Temple's inequality by Wick ordering in two dimensions

(a) A particle in two dimensions has H = −∇² + V with V = 2x⁴ + y⁴/10 + x²y/4 + x² + y² (ħ²/2m = 1). E₀ is its lowest energy. Enclose E₀ from the mean and variance of H in a Gaussian.
(b) As in (a), with V = 2x⁴ + y⁴/10 + x²y/4 + x² + 4y².

Bounds are rounded outwards (lower ones down, upper ones up), and energy variances are rounded up. Gaps and percentages come from the rounded numbers as printed.

(a) The ground state is unchanged by every reversal of coordinates that keeps V; let E₁ be the next such level. With V₀ = 9x²/4 + y²,
  V − V₀ = 2(x² − y²/16 − 3/8)² + (59/640)(y² − 30/59)² + (1/4)(xy + x/2)² + 3x²/16 − 18/59
V₀'s first such excited state is the one that grows as y times its Gaussian, at 3/2 + 1 + 2 = 9/2, so E₁ ≥ 9/2 − 18/59 > 41/10 = ρ. If E₁ ≥ ρ, then (H − E₀)(H − ρ) ≥ 0, so a state of mean energy η < ρ and variance σ² gives Temple's bounds η − σ²/(ρ − η) ≤ E₀ ≤ η.

If a Gaussian φ² gives x the variance α, the Wick powers :x²: = x² − α, :x³: = x³ − 3αx and :x⁴: = x⁴ − 6αx² + 3α² are orthogonal, with ⟨(:xⁿ:)²⟩ = n!αⁿ. Mixed powers are their products. In them, the constant term of Hφ/φ is η and the rest gives σ².

Take φ = e^(−x² − y²/2), with variances (1/4, 1/2). Then
  Hφ/φ = 2x⁴ + y⁴/10 + x²y/4 − 3x² + 3
    = 2:x⁴: + (1/10):y⁴: + (1/4):x²y: + (3/10):y²: + (1/16):y: + 27/10
  σ² = 2²(3/32) + (1/10)²(3/2) + (1/4)²(1/16) + (3/10)²(1/2) + (1/16)²(1/2) ≤ 0.441
with 85% of that from :x⁴:. So η = 27/10 and E₀ ≥ 27/10 − 0.441/(41/10 − 27/10) = 477/200 > 2.38.

So 2.38 ≤ E₀ ≤ 2.70, a gap of 12% of the zero-point energy. Numerically (uncertified) E₀ ≈ 2.672. On the same scale the lower bound misses it by 11%, and the upper by 1.0%.

(b) With V₀ = x² + 4y²,
  V − V₀ = 2(x² + y/16)² + (1/10)(y² − 5/3)² + 125y²/384 − 5/18
V₀'s first such excited state is the one that grows as x² times its Gaussian, at 1 + 2 + 2 + 2 = 7, so E₁ ≥ 7 − 5/18 > 67/10 = ρ.

Take φ = e^(−x² − y²), with variances (1/4, 1/4). Then
  Hφ/φ = 2x⁴ + y⁴/10 + x²y/4 − 3x² + 4
    = 2:x⁴: + (1/10):y⁴: + (1/4):x²y: + (3/20):y²: + (1/16):y: + 583/160
  σ² = 2²(3/32) + (1/10)²(3/32) + (1/4)²(1/32) + (3/20)²(1/8) + (1/16)²(1/4) ≤ 0.382
with 98% of that from :x⁴:. So η = 583/160 and E₀ ≥ 583/160 − 0.382/(67/10 − 583/160) > 3.518.

So 3.518 ≤ E₀ ≤ 3.644, a gap of 3.5% of the zero-point energy. Numerically (uncertified) E₀ ≈ 3.6255. On the same scale the lower bound misses it by 3.0%, and the upper by 0.51%.